A two-dimensional donor in a lens-shaped cavity

Hard parabolas keep an electron to r + z < 1 and r − z < 4, with H = −½∇² − 1/r, in effective atomic units. Enclose E, the lowest level that is odd in y, in the continuum (y, z) plane.

Bounds are rounded outwards (lower ones down, upper ones up), as are the least and greatest ratios before they are added. Gaps come from the printed numbers.

The cavity runs from z = −2 to 0.5, so the free atom gives E ≥ −2/9. The disc of radius 0.5 about the nucleus fits inside, so a local-energy bound in it gives E ≤ 25.22. The disc of radius 2.5 contains the cavity, so a local-energy bound in it gives E ≥ 0.3036.

With ξ = r + z, η = r − z and ψ = y f(ξ)g(η), r(H − ε)ψ/ψ = α(ξ) + β(η) − 1, where
  αf = −ξf″ − 1.5f′ − ½εξf,
  βg = −ηg″ − 1.5g′ − ½εηg.
For positive f and g that vanish at the wall, min α + min β ≥ 1 proves E ≥ ε, and max α + max β ≤ 1 proves E ≤ ε, since (H − ε)ψ/ψ then has one sign (Barta). Put ξ = t in f and η = 4t in g, with derivatives in t from now on. When a quotient's numerator and denominator are expanded in t^j(1 − t)^(n − j), it is a weighted mean of the ratios of their coefficients.

At ε = 2.2:
  αf = −t f″ − 1.5f′ − 1.1t f, and a finite α needs f″(1) = −(3/2)f′(1),
  f = (1 − t)(43 − 19t − t² + t³) = 43 − 62t + 18t² + 2t³ − t⁴,
  α = (93 − 44.3t + 2.9t² + 1.1t³ − 1.1t⁴)/(43 − 19t − t² + t³),
  with ratios 93/43 ≈ 2.163, 327.7/153 ≈ 2.142, 428/200 ≈ 2.140, 246/114 ≈ 2.158, 51.6/24 ≈ 2.150.
  βg = −0.25t g″ − 0.375g′ − 4.4t g, and a finite β needs g″(1) = −(3/2)g′(1),
  g = (1 − t)(4 + 14t + 8t² − 12t³ − 7t⁴ + 5t⁵) = 4 + 10t − 6t² − 20t³ + 5t⁴ + 12t⁵ − 5t⁶,
  β = (−3.75 − 13.85t − 5.35t² − 1.45t³ + 4.05t⁴ + 30.8t⁵ − 22t⁶)/(4 + 14t + 8t² − 12t³ − 7t⁴ + 5t⁵),
  with ratios −3.75/4 ≈ −0.938, −36.35/38 ≈ −0.957, −130.85/138 ≈ −0.948, −236.35/240 ≈ −0.985, −227.15/205 ≈ −1.108, −78.6/81 ≈ −0.970, −11.55/12 ≈ −0.963.
Since 2.14 − 1.11 > 1, E ≥ 2.2.

At ε = 2.5:
  αf = −t f″ − 1.5f′ − 1.25t f,
  f = (1 − t)(14 − 5t − 2t² + t³) = 14 − 19t + 3t² + 3t³ − t⁴,
  α = (28.5 − 4t − 11.75t² + 2.5t³ − 1.25t⁴)/(14 − 5t − 2t² + t³),
  with ratios 28.5/14 ≈ 2.036, 110/51 ≈ 2.157, 147.25/67 ≈ 2.198, 81/38 ≈ 2.132, 14/8 ≈ 1.750.
  βg = −0.25t g″ − 0.375g′ − 5t g,
  g = (1 − t)(2 + 9t + 7t² − 6t³ − 9t⁴ + 5t⁵) = 2 + 7t − 2t² − 13t³ − 3t⁴ + 14t⁵ − 5t⁶,
  β = (−2.625 − (81/8)t − 11t² + 12.5t³ − 18.75t⁴ + 45t⁵ − 25t⁶)/(2 + 9t + 7t² − 6t³ − 9t⁴ + 5t⁵),
  with ratios −2.625/2 ≈ −1.313, −25.875/21 ≈ −1.232, −101/82 ≈ −1.232, −185.25/152 ≈ −1.219, −187.875/135 ≈ −1.392, −65.375/54 ≈ −1.211, −10/8 ≈ −1.250.
Since 2.20 − 1.21 < 1, E ≤ 2.5.

Polynomials fitted to flatten α and β do better, and are checked exactly. Numerical solutions guide the fits and each ε. The ranges are taken at ε ≈ E, and gaps are relative to the rise 2.57 above the free level. Degree 2 gave no enclosure.
degree | range of α | range of β | lower | upper | relative gap | seconds
3 | 0.16 | 1.0 | 1.6 | 3.5 | 0.74 | 0.2
4 | 0.0081 | 0.51 | 2.11 | 2.79 | 0.26 | 0.2
6 | 2.6e-5 | 0.019 | 2.341 | 2.360 | 0.0074 | 0.1
8 | 4.4e-8 | 3.1e-4 | 2.35081 | 2.35111 | 1.2e-4 | 0.2
11 | 4.0e-13 | 8.9e-7 | 2.35095950 | 2.35096037 | 3.4e-7 | 0.2
15 | 2.8e-15 | 4.2e-11 | 2.350959938058 | 2.350959938101 | 1.7e-11 | 0.3
α and β approach the separation constants 2.129 and −1.129 (uncertified).

Varying the limit on r + z:
limit on r + z | lower | upper
0.7 | 3.43727 | 3.43728
0.9 | 2.64323 | 2.64324
1 | 2.35095 | 2.35096
1.4 | 1.55599 | 1.55600